Lower bounds from smaller clusters, for charges (−3, +4, +1, −2) of masses (10, 1.5, 1, 1) in a plane

Four point charges move in a continuous plane, with H = Σ pᵢ²/2mᵢ + Σᵢ<ⱼ qᵢqⱼ/rᵢⱼ and ħ = 1. Particles 1 to 4 have charges −3, +4, +1, −2 and masses 10, 1.5, 1, 1. E is the bottom of the spectrum, at zero total momentum. Labels such as 12 name groups of particles. Bound E by splitting H.

Bounds are rounded outwards (lower ones down, upper ones up). Gaps, and percentages of them, come from the printed numbers.

If H is split into pieces, E is at least the sum of their ground energies. An attraction −g/r with kinetic energy νk²/2, where the momentum k is conjugate to the separation, has the ground energy −2g²/ν. An isolated pair has ν = 1/mᵢ + 1/mⱼ:
attracting pairs | g | ν | energy alone
12 | 12 | 23/30 | −375.7
13 | 3 | 1.1 | −16.36
24 | 8 | 5/3 | −76.8
34 | 2 | 2 | −4

Drop the repulsions (14, 23) and divide each particle's kinetic energy equally among its attractions. Rounded down, the pairs get ν₁₂ = 0.3833; ν₁₃ = 0.55; ν₂₄ = 5/6; ν₃₄ = 1, so E ≥ −2[144/0.3833 + 9/0.55 + 64/(5/6) + 4/1] ≥ −945.7. Better, particle 1 gives all to 12; 2 gives all to 12; 3 gives 0.6 to 13 and 0.4 to 34; 4 gives all to 24. Then ν₁₂ = 23/30; ν₁₃ = 0.6; ν₂₄ = 1; ν₃₄ = 0.4, and E ≥ −2[144/(23/30) + 9/0.6 + 64/1 + 4/0.4] ≥ −553.7.

At zero total momentum p₁ can be eliminated, and any combination Σcₙpₙ with cⱼ − cᵢ = 1 (and c₁ = 0) is conjugate to the separation of i and j. A semidefinite program picks
k₁₂ = p₂ + 0.15p₃ + 0.297p₄, ν₁₂ = 0.75
k₁₃ = 0.009p₂ + p₃ + 0.056p₄, ν₁₃ = 0.75
k₂₄ = −0.111p₂ + 0.116p₃ + 0.889p₄, ν₂₄ = 1.26
k₃₄ = 0.007p₂ − 0.749p₃ + 0.251p₄, ν₃₄ = 0.561
To three decimals, Σνk² is 0.766p₂² + 1.099p₃² + 1.1p₄² + 0.2p₂·p₃ + 0.2p₂·p₄ + 0.2p₃·p₄, and twice the kinetic energy is 0.767p₂² + 1.1p₃² + 1.1p₄² + 0.2p₂·p₃ + 0.2p₂·p₄ + 0.2p₃·p₄. Unrounded, the latter minus the former is positive semidefinite. So E ≥ −2[144/0.75 + 9/0.75 + 64/1.26 + 4/0.561] ≥ −523.9.

A triple can also keep part of a repulsion. Each takes a positive part of the kinetic form, which fixes its three ν (rounded here, with their shares of the isolated values; the rest of each is spent in triples that lack that pair). Its energy is at least inf (hφ)/φ for its Hamiltonian h and any φ > 0 (Barta). Here log φ is a polynomial of 255 terms in compactified distances, and Bernstein expansions verify the infimum. With optimized shares:
123: potential −2.04/r₁₂ − 3/r₁₃ + 2.96/r₂₃, with ν₁₂ = 0.1298 (17%), ν₁₃ = 0.4128 (38%), ν₂₃ = 0.4042 (24%). Its pair 12 alone would have −64.12, and the triple is above −64.44.
124: potential −9.96/r₁₂ − 7.36/r₂₄ + 6/r₁₄, with ν₁₂ = 0.6368 (83%), ν₂₄ = 1.3361 (80%), ν₁₄ = 0.7930 (72%). Its pair 12 alone would have −311.6, and the triple is above −319.47.
234: potential −0.64/r₂₄ − 2/r₃₄ + 1.04/r₂₃, with ν₂₄ = 0.2819 (17%), ν₃₄ = 1.4575 (73%), ν₂₃ = 0.5326 (32%). Its pair 34 alone would have −5.49, and the triple is above −5.62.
No attraction goes to 134. So E ≥ −64.44 − 319.47 − 5.62 ≥ −389.6.

From above, 200 correlated Gaussians give E ≤ −386.0, in ball arithmetic. Relative to that energy:
pieces | E ≥ | gap | seconds
pairs, equal shares | −945.7 | 145% | –
pairs, tuned shares | −553.7 | 43% | –
pairs, mixed momenta | −523.9 | 36% | 0.04
triples | −389.6 | 0.93% | 84
Thus −389.6 ≤ E ≤ −386.0, from the row for triples. Triples close 97% of the gap that pairs leave.

The rest is uncertified. The triples' own trial energies add up to −387.1, so up to about 69% of their gap comes from bounding them, and the rest from the splitting. With the repulsions dropped, the best triples would give about −514. In the Gaussian state the repulsion is 45.2 (14) and 11.1 (23), or 41% of the pairs' gap of 137.9. Each triple's mean in that state exceeds its bound. The last column is the loss, relative to |E|, of the best splitting without that triple and its copies.
triple | mean | excess, over all copies | loss without it
123 | −63.61 | 0.83 | 3.9%
124 | −317.55 | 1.92 | 25%
234 | −4.92 | 0.70 | 1.0%

The relaxations' optimal ⟨1/r⟩, beside the Gaussian state's:
pairs | coupling | pairs' optimum | triples' optimum | Gaussians
12 | −12 | 64.0 | 62 | 62.4
13 | −3 | 16.0 | 3.4 | 2.82
14 | +6 | dropped | 7.6 | 7.54
23 | +4 | dropped | 3.0 | 2.78
24 | −8 | 25.4 | 8.4 | 8.14
34 | −2 | 14.3 | 4.3 | 3.29